The spinless Salpeter equation for a particle of mass 1 in a Woods–Saxon well

In the continuum in three dimensions (ħ = c = 1), H = √(p² + 1) + V(r), with V = −0.8/(1 + e^(r − 3)). Bound the lowest level E for ℓ = 0 and 1. Gaps are relative to the binding energy below 1.

Bounds are rounded outwards (lower ones down, upper ones up). Gaps and other percentages come from the printed numbers.

Two local substitutes for the root give lower bounds. One is Herbst's inequality, which in the sector ℓ is |p| ≥ C/r with C = 2Γ(ℓ/2 + 1)²/Γ(ℓ/2 + ½)². It's applied after √(p² + 1) ≥ s|p| + √(1 − s²) for any s in [0, 1]. The other uses that the square root is operator monotone: for any φ(r), 1 + p² ≥ M = 1 + φ′ + (2ℓ + 2)φ/r − φ², so H ≥ V + √M if M ≥ 0. From above, the root lies below each tangent (1 + p² + μ²)/(2μ), which gives a Schrödinger operator, and Ritz's method can take it exactly in momentum space. All bounds are proved in interval arithmetic. Brackets show the gap to the best bound on the other side.

For ℓ = 0, where the binding energy is about 0.362 (uncertified):
- With C = 2/π and s = 0.4, V + 0.4C/r ≥ −0.4844, with its minimum at r ≈ 1.5, and the mass adds about 0.9165, so E ≥ 0.432 (57%).
- φ = 8r/(25 + r²) gives M = 1 + 24/(25 + r²) − 80r²/(25 + r²)² and E ≥ 0.617 (5.7%), tightest at r ≈ 2.1.
- φ = 6r/(25 + r²) + 0.42r/√(25 + r²) gives M = 1 + 1.26/√(25 + r²) + 18/(25 + r²) − 0.1764r²/(25 + r²) − 5.46r²/(25 + r²)^(3/2) − 48r²/(25 + r²)² and E ≥ 0.623 (4.0%), tightest at r ≈ 2.2.
- The best φ solves a Klein–Gordon problem: a validated node count shows 1 + p² ≥ max(0.6361 − V, 0)², so E ≥ 0.6361 (0.43%).
- The nonrelativistic tangent μ = 1 adds 1 to the level of p²/2 + V, at most −0.33793, so E ≤ 0.6621 (7.2%).
- The tangent μ = 1.19 adds about 1.01517 to the level of p²/2.38 + V, at most −0.36866, so E ≤ 0.6466 (2.9%).
- The radial function e^(−0.67r) has ⟨V⟩ ≈ −0.52550 and ⟨p²⟩ = 0.4489, so Jensen's inequality would put its kinetic term below 1.20371. Its momentum density, ∝ p²/(p² + 0.4489)⁴, gives about 1.18258, so E ≤ 0.6571 (5.8%).
- Polynomials of 4, 6 and 8 terms times e^(−1.2r) give E ≤ 0.637876, 0.637696 and 0.637659 (1.7 s).
So 0.6361 ≤ E ≤ 0.637659, a gap of 0.43%. The last Ritz step gained 2.4% of that.

For ℓ = 1, where the binding energy is about 0.143 (uncertified):
- With C = π/2 and s = 0.58, V + 0.58C/r ≥ −0.1385, with its minimum at r ≈ 2.3, and the mass adds about 0.8146, so E ≥ 0.676 (127%).
- φ = 8.8r/(25 + r²) gives M = 1 + 44/(25 + r²) − 95.04r²/(25 + r²)² and E ≥ 0.843 (10%), tightest at r ≈ 2.6.
- φ = 11.4r/(25 + r²) − 0.272r/√(4 + r²) gives M = 1 − 1.36/√(4 + r²) − 0.073984r²/(4 + r²) + 57/(25 + r²) + 0.272r²/(4 + r²)^(3/2) + 6.2016r²/((25 + r²)√(4 + r²)) − 152.76r²/(25 + r²)² and E ≥ 0.8493 (5.8%), tightest at r ≈ 2.6 and 6.7.
- The best φ gives E ≥ 0.8561 (1.0%).
- The nonrelativistic tangent μ = 1 adds 1 to the level of p²/2 + V, at most −0.10231, so E ≤ 0.8977 (29%).
- The tangent μ = 1.27 adds about 1.02870 to the level of p²/2.54 + V, at most −0.15941, so E ≤ 0.8693 (9.2%).
- The radial function r e^(−0.79r) has ⟨V⟩ ≈ −0.38883 and ⟨p²⟩ = 0.6241, so Jensen's inequality would put its kinetic term below 1.27441. Its momentum density, ∝ p⁴/(p² + 0.6241)⁶, gives about 1.25505, so E ≤ 0.8663 (7.1%).
- Polynomials of 4, 6 and 8 terms times r e^(−1.2r) give E ≤ 0.858189, 0.857571 and 0.857554 (2.0 s).
So 0.8561 ≤ E ≤ 0.857554, a gap of 1.0%. The last Ritz step gained 1.2% of that.

The step from ℓ = 0 to ℓ = 1 is therefore between 0.2184 and 0.2215.